Lowest level of a pentomino with repulsive, hard and free walls

A · · ·
B C D E

In the union of these 5 unit squares, a particle has the energy ∫|∇ψ|² + ∮αψ², so that ∂ψ/∂n + αψ = 0 on the boundary. Here α = 0 (free, or Neumann) along the left of AB; α = ∞ (hard, ψ = 0) along the top of A and the right of E; and α = 0.5 on every other wall. Bound the lowest eigenvalue λ, in the continuum. How does λ respond to a change of one wall?

Bounds are rounded outwards (lower ones down, upper ones up). Gaps come from the printed bounds.

Along a straight run of squares, the energy per unit probability is at least the lowest level of an interval with the same length and end coefficients.

direction | runs | length | α at the ends | level ≥
along x | A | 1 | 0, 0.5 | 0.4267
along x | BCDE | 4 | 0, ∞ | 0.1542
along y | AB | 2 | 0.5, ∞ | 1.0289
along y | C, D, E | 1 | 0.5, 0.5 | 0.9219

No square's two runs are cheaper than C's, so slicing gives λ ≥ 1.0761.

From above, try a piecewise bilinear ψ with these corner values:

 0  0  ·  ·  ·
17 16 14  8  0
18 17 14  8  0

Summed over A to E, ∫|∇ψ|² = (1636 + 12 + 40 + 216 + 384)/6 = 1144/3 and ∫ψ² = (3268 + 10410 + 8392 + 4464 + 768)/36 = 13651/18. The integral of ψ² is 3446/3 where α = 0.5. So λ ≤ 17202/13651 ≤ 1.261.

Hersch's method gives each shared edge its own number p, and adds p∫ψ² over that edge to the energy on one side and −p∫ψ² on the other, which changes nothing in total. Each square then separates into intervals with these Robin coefficients at their ends (α at walls), and λ is at least the lowest square's level. The table gives each interval's two coefficients and its ground state, with rounded constants and coordinates measured within the square, and adds up the exact levels, each rounded down.

square | x ends: ground state | y ends: ground state | level ≥
A | (0, 0.5): cos(0.653x) | (−0.742, ∞): sin(0.857(1−y)) | 0.4267 + 0.7352 = 1.1619
B | (0, 0.049): cos(0.220x) | (0.5, 0.742): cos(1.06y − 0.44) | 0.0482 + 1.1136 = 1.1618
C | (−0.049, 0.328): cos(0.490x + 0.10) | (0.5, 0.5): cos(0.960y − 0.48) | 0.2402 + 0.9219 = 1.1621
D | (−0.328, 0.918): sin(0.491(1−x) + 0.49) | (0.5, 0.5): cos(0.960y − 0.48) | 0.2407 + 0.9219 = 1.1626
E | (−0.918, ∞): sin(0.492(1−x)) | (0.5, 0.5): cos(0.960y − 0.48) | 0.2420 + 0.9219 = 1.1639

Hence λ ≥ 1.1618, set by B. Subdividing tightens this. Each row below uses the optimal p on its grid for the lower bound, and Rayleigh–Ritz with piecewise biquadratic functions for the upper one. Graded parts grow as 1:3:5:… from both ends.

parts per side | numbers p | functions | lower | upper | gap/upper | time
1 | 4 | 27 | 1.1621 | 1.1662 | 0.35% | 7 ms
2 equal | 28 | 95 | 1.1636 | 1.1655 | 0.16% | 10 ms
4 graded | 136 | 351 | 1.16463 | 1.16510 | 0.040% | 20 ms
8 graded | 592 | 1343 | 1.16492 | 1.16505 | 0.011% | 50 ms
16 graded | 2464 | 5247 | 1.165001 | 1.165034 | 0.0028% | 0.2 s

With a single wall changed, the same two methods give these enclosures of λ, for each of the six walls.

wall | α | lower | upper
left of AB | 0 → ∞ | 1.600 | 1.601
right of E | ∞ → 0 | 0.9753 | 0.9755
top of A | ∞ → 0 | 0.6396 | 0.6398
bottom of BCDE | 0.5 → 0 | 0.7000 | 0.7002
right of A | 0.5 → 0 | 1.113 | 1.114
top of CDE | 0.5 → 0 | 0.8798 | 0.8802